Freezing one spin at a time: a lower bound for a 15-site piece of the square lattice in the attractive Hubbard model

The sites, with one orbital each, lie on a square grid:

     1   2
     3   4   5
 6   7   8   9  10  11
12  13          14  15

The 19 nearest-neighbour bonds are 1–2, 3–4–5, 6–7–8–9–10–11, 12–13, 14–15, 1–3, 2–4, 3–7, 4–8, 5–9, 6–12, 7–13, 10–14 and 11–15. The Hamiltonian is H = −t Σ hᵢⱼ + U Σ nᵢ↑nᵢ↓, where hᵢⱼ = Σσ (c†ᵢσ cⱼσ + h.c.) hops along a bond. Here t = 1 and U = −2, so energies are in units of t.

We bound E₀, the lowest energy of this finite lattice model with 10 electrons, from below using only 15×15 matrices.

Bounds are rounded outwards (lower ones down, upper ones up), unless marked “about”. Gaps and percentages come from the printed numbers.

The one-electron levels are ±2.840, ±2.181, ±1.904, ±1.414, ±0.646, ±0.372 and 0 (three times), so 10 free electrons close a shell below a gap of 0.274. Minimizing the one-body part and the interaction separately gives about −27.97. From above, the best determinant found gives −21.654 and a matrix-product state of bond dimension 200 gives E₀ ≤ −22.365, a correlation energy of 0.711.

Every multiplet has a state with five electrons of each spin. Write H = H↑ + H↓, where H↑ has the up spins' one-body terms and half of the interaction. The down electrons don't move in H↑ (a Falicov–Kimball model), so its minimum is found by freezing them on five sites, lowering those by 1, and filling the lowest five levels. H↓ has the same minimum. There are 3,003 patterns, in 1,738 symmetry classes, and all were bounded in interval arithmetic in 0.08 s. These are the lowest eight and the highest two. A bond is cut if just one of its ends holds a frozen electron.

frozen on | equivalent patterns | bonds cut | moving electrons there | energy ≥
{2, 7, 9, 12, 15} | 1 | 13 | 2.93 | −11.4795
{4, 7, 9, 12, 15} | 1 | 15 | 3.00 | −11.4711
{2, 7, 9, 10, 12} | 1 | 12 | 2.87 | −11.4640
{4, 7, 9, 10, 12} | 1 | 14 | 2.92 | −11.4549
{2, 7, 9, 11, 12} | 2 | 13 | 2.90 | −11.4422
{2, 3, 7, 9, 12} | 1 | 12 | 2.73 | −11.4379
{4, 7, 9, 11, 12} | 2 | 15 | 2.95 | −11.4315
{1, 7, 9, 12, 15} | 1 | 13 | 2.90 | −11.4311
{6, 11, 13, 14, 15} | 1 | 6 | not unique | −10.6879
{6, 11, 12, 13, 14} | 1 | 6 | not unique | −10.6536

With {2, 7, 9, 12, 15} frozen, the filled levels are −3.219, −2.582, −2.347, −1.948 and −1.383, and the next is −0.674. Before rounding, the filled levels add up to the table's first energy, so E₀ ≥ 2×(−11.4795) = −22.9590. That closes 89% of the distance from −27.97 to the upper bound and leaves 84% of the correlation energy.

Nothing yet makes the frozen and the moving electrons share one density, as the two spins do at Sᶻ = 0 in any multiplet. Adding Σ wᵢ(nᵢ↑ − nᵢ↓) to H↑ and subtracting it from H↓ leaves H unchanged, and keeps the halves mirror images. A moving electron now pays wᵢ and a frozen one −wᵢ. The table gives mean densities per spin and site for the pattern above, each rounded on its own, and tuned values of w, with w₁ = 0.

equivalent sites | frozen | moving | trial state | w
1 | 0 | 0.20 | 0.30 | 0
2 | 1 | 0.54 | 0.37 | 0
3 | 0 | 0.24 | 0.33 | 0.06
4 | 0 | 0.25 | 0.33 | 0.01
5 | 0 | 0.18 | 0.30 | 0.08
6, 13 | 0 | 0.18 | 0.22 | 0.11
7 | 1 | 0.63 | 0.55 | −0.05
8 | 0 | 0.23 | 0.32 | 0.08
9 | 1 | 0.57 | 0.41 | −0.04
10 | 0 | 0.22 | 0.31 | 0.01
11, 14 | 0 | 0.20 | 0.24 | 0.08
12 | 1 | 0.69 | 0.59 | −0.08
15 | 1 | 0.50 | 0.27 | 0.03

lowest patterns now | bonds cut | filled levels' sum ≥ | Σw over the pattern | energy ≥
{4, 7, 9, 11, 12} | 15 | −11.4000 | −0.08 | −11.3200
{2, 7, 9, 11, 12} | 13 | −11.4094 | −0.09 | −11.3194
{4, 7, 9, 12, 15} | 15 | −11.4494 | −0.13 | −11.3194
{3, 4, 7, 8, 12} | 8 | −11.2984 | 0.02 | −11.3184
{1, 5, 7, 10, 12} | 13 | −11.3574 | −0.04 | −11.3174
{3, 5, 7, 8, 12} | 10 | −11.2270 | 0.09 | −11.3170

So E₀ ≥ 2×(−11.3200) = −22.6400, and the gap shrinks by 54%, to 39% of the correlation energy. For other U and electron numbers N the same steps give:

U | N | a lowest pattern at w = 0 | bonds cut | E₀ ≥ | with tuned w | E₀ ≤ (determinant)
−4 | 10 | {4, 7, 9, 12, 15} | 15 | −29.736 | −29.260 | −26.887
0.5 | 10 | {6, 11, 13, 14, 15} | 6 | −17.364 | −17.166 | −17.090
2 | 10 | {1, 5, 6, 11, 15} | 8 | −15.888 | −15.489 | −14.491
4 | 10 | {1, 5, 6, 11, 15} | 8 | −14.796 | −14.130 | −11.678
8 | 10 | {1, 2, 6, 11, 15} | 6 | −13.873 | −13.006 | −9.309
16 | 10 | {5, 6, 11, 12, 13} | 6 | −13.321 | −12.336 | −8.984
−2 | 4 | {7, 10} | 7 | −11.342 | −11.076 | −10.758
−2 | 6 | {4, 7, 10} | 11 | −16.211 | −15.723 | −15.228
−2 | 8 | {4, 7, 9, 15} | 13 | −19.966 | −19.650 | −18.906
−2 | 12 | {1, 4, 7, 9, 12, 15} | 17 | −25.805 | −25.357 | −24.130
−2 | 14 | {1, 4, 7, 9, 11, 12, 14} | 19 | −28.058 | −27.857 | −26.253
−2 | 16 | {2, 3, 5, 6, 8, 10, 13, 15} | 19 | −30.058 | −29.857 | −28.253